Closed-walk bounds for the Γ-matrix Kitaev model on the pendant-spin PtS net, K = (1, 1, 1)

Spins 3/2, each with five anticommuting Hermitian matrices Γ that square to 1, sit on the infinite PtS net with one extra site hanging from every site. Its 3D cell has eight sites (A1, A2, B1, B2, C1, C2, D1, D2), and B1(0,1,0) is B1 shifted by (0,1,0) cells. Each cell's twelve bonds form three symmetry classes:
class 1, K₁ = 1: A1–B1, A1–B1(0,1,0), A1–B2, A1–B2(0,1,0), A2–B1, A2–B1(1,0,0), A2–B2(0,0,−1), A2–B2(1,0,−1) (making a connected net)
class 2, K₂ = 1: A1–C2, A2–C1 (to the pendant sites, making dimers)
class 3, K₃ = 1: B1–D1, B2–D2 (to the pendant sites, making dimers)
A site uses a different Γ for each of its bonds in H = Σ K ΓᵢΓⱼ. Bound the ground-state energy per site, e, without assuming a flux sector.

Bounds are rounded outwards (lower ones down, upper ones up). Gaps come from the printed bounds.

Kitaev's mapping turns H into free Majorana fermions with conserved bond signs uᵢⱼ = −uⱼᵢ = ±1. For the best signs, e = −⟨|ε|⟩/2, averaged over the eigenvalues ε of Mᵢⱼ = iKuᵢⱼ. Row sums show |ε| ≤ 5. The moments μₙ = ⟨εⁿ⟩ count closed walks, and odd loops cancel against their reverses. Let w₁ be the mean product of iu around these loops, from −1 (π flux) to 1:
w₁: A1–B1(0,1,0)–A1(0,1,0)–B2(0,1,0), two squares a cell
With ΣK² = 5 at A1, 5 at B1, 1 at C1 and 1 at D1,
  μ₂ = 3
  μ₄ = 23 + 2w₁
  μ₆ = 219 + 48w₁
  μ₈ = 2289 + 832w₁ + 44v
where −1 ≤ v ≤ 1 averages the 18 further loops a cell that 8 steps can trace.

Cauchy–Schwarz gives e ≥ −√μ₂/2 ≥ −0.8661. An even polynomial that touches t = |ε| from above at 1 and 3 uses more:
  171 + 235t² − 23t⁴ + t⁶ − 384t = (t − 1)²(t − 3)²(19 + 8t + t²) ≥ 0.
Averaging gives 384⟨|ε|⟩ ≤ 566 + 2w₁, which is at most 568, at w₁ = 1. So e ≥ −71/96 > −0.7396.

For a trial sector, take u = 1 along each bond as listed, but −1 on A1–B1, A2–B1(1,0,0), A1(0,0,1)–B2(0,0,1) and A2(0,0,1)–B2(1,0,0), repeated by (1,0,0), (0,1,1) and (0,1,−1). Then w₁ = −1, and this sector has μ₄ = 21 and μ₆ = 171. Hölder's inequality gives e ≤ −√(μ₂³/μ₄)/2 ≤ −0.5669, and polynomials under |ε| of degree 8, 12 and 32 give −0.6362, −0.6532 and −0.6915. An uncertified band sum is −0.6955.

Any even polynomial above |ε| on [0, 5] bounds e from below once every loop is given its worst flux. A linear program picks one of each degree, and Sturm's theorem checks it. The last two columns describe the uncertified optimum, and like the gap they use the loop relations.
degree | loop types | e ≥ | with loop relations | relative gap to −0.6915 | touches at t | w₁
2 | 0 | −0.8661 | −0.8661 | 25% | 1.7 | –
4 | 1 | −0.8249 | −0.8249 | 19% | 1.6, 5.0 | −1
6 | 1 | −0.7358 | −0.7358 | 6.4% | 1.0, 3.1 | −0.13
8 | 7 | −0.7314 | −0.7300 | 5.6% | 0.9, 3.0, 5.0 | −0.12
10 | 13 | −0.7178 | −0.7153 | 3.4% | 0.7, 2.6, 3.4 | −0.64
12 | 65 | −0.7155 | −0.7114 | 2.9% | 0.7, 2.4, 3.3, 5.0 | −0.56
14 | 213 | −0.7094 | −0.7048 | 1.9% | 0.6, 2.1, 3.0, 3.6 | −0.92
The 8778 loop relations at degree 14 are among the linear inequalities that follow when two loops' signs fix that of a third.

The best lower bound is the table's entry for degree 14 with loop relations, from a separate polynomial that isn't printed. So −0.7048 ≤ e ≤ −0.6915. The 0.0133 between the bounds is too wide for this energy argument to fix the sign of w₁.